From DQ towards DQG, one inequality at a time: BeCl at 3.7 Å, (9e, 8o)

The bond is stretched from 1.84 to 3.7 Å. H is the Coulomb Hamiltonian of 9 electrons in the 8 natural orbitals of a ²A₁ CASSCF/cc-pVDZ solution, with 6 inner orbitals (4 a₁, 1 b₁, 1 b₂) kept full. This finite model is defined by its integrals in double precision, and its lower bounds say nothing about the continuum.

Orbitals (C2v labels; outer means beyond the valence shells):
1 (a₁): Cl 3sσ
2 (b₁), 3 (b₂): Cl 3pπ
4 (a₁): Be 2sσ
5 (a₁): Cl 3pσ
6 (a₁): Be 2pσ
7 (b₁), 8 (b₂): outer Cl dπ

The determinant Φ with occupations |22221000⟩ and unpaired spins up lies at −474.0381 hartree. E is H's lowest doublet eigenvalue, in millihartree (mEh) from there, and −E will be called the correlation energy. Starting from the DQ lower bound, how much does each short violated inequality of type G buy?

Energy bounds are rounded outwards (lower ones down, upper ones up). The gaps and percentages that follow come from the printed numbers.

⟨H⟩ is linear in the one- and two-electron density matrices (the moments), so its minimum under conditions that every state obeys is a lower bound, here certified in interval arithmetic. The minimizing moments are called the optimum. With annihilators a, occupations n = a†a and their total N, ⟨B†B⟩ ≥ 0 for any linear combination B of monomials aa (D), a†a† (Q) or a†a (G). With S_z = S = 1/2, the sum rules are ⟨X(N↑ − 5)⟩ = ⟨X(N↓ − 4)⟩ = ⟨XS₊⟩ = 0 for X = 1 or a†a.

Full CI (616 ²A₁ functions) gives a state Ψ with the leading weights |22221000⟩ 0.928, |22201200⟩ 0.048, |22211100⟩ 0.0059, |11222010⟩ 0.0036, |12122001⟩ 0.0036, |21121011⟩ 0.0021 and occupations 1.991, 1.990, 1.990, 1.891, 1.008, 0.109, 0.010, 0.010. Ψ proves E ≤ −49.16 and is numerically exact, so a lower bound's gap to that is its own slack. DQ gives E ≥ −285.1, a gap of 480% of the correlation energy, and DQG gives E ≥ −58.31 (19%, in 1.4 s). Each step below finds a few monomials that expose a violation in the last optimum, imposes the condition on all their combinations (a small block of its matrix), and minimizes again. Progress is given as a share of the way from DQ to DQG. Moments are uncertified, and those of the DQ optimum include the occupations 1.847, 1.807, 1.807, 1.033, 1.216, 0.983, 0.153, 0.153.

Step 1. The optimum violates G on orbitals 1 [Cl 3sσ], 4 [Be 2sσ], 5 [Cl 3pσ] and 6 [Be 2pσ]. Take B₁ = a†₅↑a₆↓ and B₂ = a†₁↑a₄↓.
rounded mean of | Ψ | DQ
B₁†B₁ = (1−n₅↑)n₆↓ = n₆↓ − n₅↑n₆↓ | 0.001 | 0.034
B₂†B₂ = (1−n₁↑)n₄↓ = n₄↓ − n₁↑n₄↓ | 0.002 | 0.014
B₁†B₂ = a†₆↓a₅↑a†₁↑a₄↓ = a†₁↑a†₆↓a₅↑a₄↓ | 0.000 | 0.199
In the last column the cross term's size exceeds the Cauchy–Schwarz limit √(0.034×0.014) = 0.022. For B = B₁ − B₂, ⟨B†B⟩ = 0.034 + 0.014 − 2×0.199 = −0.350, against 0.003 in Ψ. Then E ≥ −283.3, up by 1.8, and 0.8% of the way.

Step 2. The optimum violates G on orbitals 2 [Cl 3pπ], 4 [Be 2sσ], 6 [Be 2pσ] and 7 [outer Cl dπ]. Take B₁ = a†₇↑a₆↓ and B₂ = a†₂↑a₄↓.
rounded mean of | Ψ | after step 1
B₁†B₁ = n₆↓(1−n₇↑) = n₆↓ − n₆↓n₇↑ | 0.051 | 0.264
B₂†B₂ = (1−n₂↑)n₄↓ = n₄↓ − n₂↑n₄↓ | 0.005 | −0.020
B₁†B₂ = a†₆↓a₇↑a†₂↑a₄↓ = a†₂↑a†₆↓a₇↑a₄↓ | −0.001 | 0.210
The last column's −0.020 for B₂ is already impossible, and the cross term makes it worse. For B = B₁ − B₂, ⟨B†B⟩ = 0.264 − 0.020 − 2×0.210 = −0.176, against 0.058 in Ψ. Then E ≥ −281.8, up by 1.5, and 1.5% of the way.

Step 3. The optimum violates G on orbitals 6 [Be 2pσ] and 8 [outer Cl dπ]. For B = a†₆↑a₈↓, B†B = (1−n₆↑)n₈↓ = n₈↓ − n₆↑n₈↓ has the mean 0.004 in Ψ, but −0.145 in that optimum. Then E ≥ −281.6, up by 0.2, and 1.5% of the way.

Step 4. The optimum violates G on orbitals 4 [Be 2sσ] and 8 [outer Cl dπ]. For B = a†₄↑a₈↓, B†B = (1−n₄↑)n₈↓ = n₈↓ − n₄↑n₈↓ has the rounded mean 0.000 in Ψ, but −0.154 in that optimum. Then E ≥ −269.4, up by 12.2, and 6.9% of the way.

Step 5. The optimum violates G on orbitals 2 [Cl 3pπ], 4 [Be 2sσ], 6 [Be 2pσ] and 7 [outer Cl dπ]. Take B₁ = a†₆↑a₂↓ and B₂ = a†₄↑a₇↓.
rounded mean of | Ψ | after step 4
B₁†B₁ = n₂↓(1−n₆↑) = n₂↓ − n₂↓n₆↑ | 0.939 | 0.272
B₂†B₂ = (1−n₄↑)n₇↓ = n₇↓ − n₄↑n₇↓ | 0.000 | −0.051
B₁†B₂ = a†₂↓a₆↑a†₄↑a₇↓ = a†₂↓a†₄↑a₇↓a₆↑ | 0.003 | 0.269
The last column's −0.051 for B₂ is already impossible, and the cross term makes it worse. For B = B₁ − B₂, ⟨B†B⟩ = 0.272 − 0.051 − 2×0.269 = −0.317, against 0.933 in Ψ. Then E ≥ −267.0, up by 2.4, and 8.0% of the way.

Step 6. The optimum violates G on orbitals 6 [Be 2pσ] and 7 [outer Cl dπ]. For B = a†₆↑a₇↓, B†B = (1−n₆↑)n₇↓ = n₇↓ − n₆↑n₇↓ has the mean 0.004 in Ψ, but −0.228 in that optimum. Then E ≥ −246.2, up by 20.8, and 17% of the way.

Step 7. The optimum violates G on orbitals 3 [Cl 3pπ], 4 [Be 2sσ], 6 [Be 2pσ] and 8 [outer Cl dπ]. Take B₁ = a†₈↑a₆↓ and B₂ = a†₃↑a₄↓.
rounded mean of | Ψ | after step 6
B₁†B₁ = n₆↓(1−n₈↑) = n₆↓ − n₆↓n₈↑ | 0.051 | 0.224
B₂†B₂ = (1−n₃↑)n₄↓ = n₄↓ − n₃↑n₄↓ | 0.005 | 0.002
B₁†B₂ = a†₆↓a₈↑a†₃↑a₄↓ = a†₃↑a†₆↓a₈↑a₄↓ | −0.001 | 0.266
In the last column the cross term's size exceeds the Cauchy–Schwarz limit √(0.224×0.002) = 0.021. For B = B₁ − B₂, ⟨B†B⟩ = 0.224 + 0.002 − 2×0.266 = −0.306, against 0.058 in Ψ. Then E ≥ −244.2, up by 2.0, and 18% of the way.

Step 8. The optimum violates G on orbitals 2 [Cl 3pπ], 4 [Be 2sσ], 6 [Be 2pσ] and 7 [outer Cl dπ]. Take B₁ = a†₇↑a₄↓ and B₂ = a†₂↑a₆↓.
rounded mean of | Ψ | after step 7
B₁†B₁ = n₄↓(1−n₇↑) = n₄↓ − n₄↓n₇↑ | 0.936 | 0.220
B₂†B₂ = (1−n₂↑)n₆↓ = n₆↓ − n₂↑n₆↓ | 0.000 | −0.042
B₁†B₂ = a†₄↓a₇↑a†₂↑a₆↓ = a†₂↑a†₄↓a₇↑a₆↓ | 0.002 | 0.202
The last column's −0.042 for B₂ is already impossible, and the cross term makes it worse. For B = B₁ − B₂, ⟨B†B⟩ = 0.220 − 0.042 − 2×0.202 = −0.226, against 0.932 in Ψ. Then E ≥ −242.1, up by 2.1, and 19% of the way.

Step 9. The optimum violates G on orbitals 3 [Cl 3pπ], 4 [Be 2sσ], 6 [Be 2pσ] and 8 [outer Cl dπ]. Take B₁ = a†₈↑a₄↓ and B₂ = a†₃↑a₆↓.
rounded mean of | Ψ | after step 8
B₁†B₁ = n₄↓(1−n₈↑) = n₄↓ − n₄↓n₈↑ | 0.936 | 0.263
B₂†B₂ = (1−n₃↑)n₆↓ = n₆↓ − n₃↑n₆↓ | 0.000 | −0.028
B₁†B₂ = a†₄↓a₈↑a†₃↑a₆↓ = a†₃↑a†₄↓a₈↑a₆↓ | 0.002 | 0.231
The last column's −0.028 for B₂ is already impossible, and the cross term makes it worse. For B = B₁ − B₂, ⟨B†B⟩ = 0.263 − 0.028 − 2×0.231 = −0.227, against 0.932 in Ψ. Then E ≥ −239.8, up by 2.3, and 20% of the way.

Step 10. The optimum violates G on orbitals 1 [Cl 3sσ] and 6 [Be 2pσ]. For B = a†₁↓a₆↑, B†B = (1−n₁↓)n₆↑ = n₆↑ − n₁↓n₆↑ has the rounded mean 0.000 in Ψ, but −0.121 in that optimum. Then E ≥ −239.4, up by 0.4, and 20% of the way.

Some later steps, taken in the same way:
step | type | the block's lowest eigenvalue | E ≥ | of the way | gap over −E
15 | G | −0.085 | −232.7 | 23% | 373%
20 | G | −0.11 | −221.2 | 28% | 350%
30 | G | −0.055 | −207.7 | 34% | 322%
40 | G | −0.059 | −192.9 | 41% | 292%

At step 10, withdrawing the block of step 1, 2, 3, 4, 5, 6, 7, 8, 9 or 10 would cost 1.1, 2.2, 16.5, 16.5, 17.7, 15.8, 2.3, 2.5, 2.4 or 0.4 mEh. After step 40, the whole matrix still has an eigenvalue of −0.53 in G.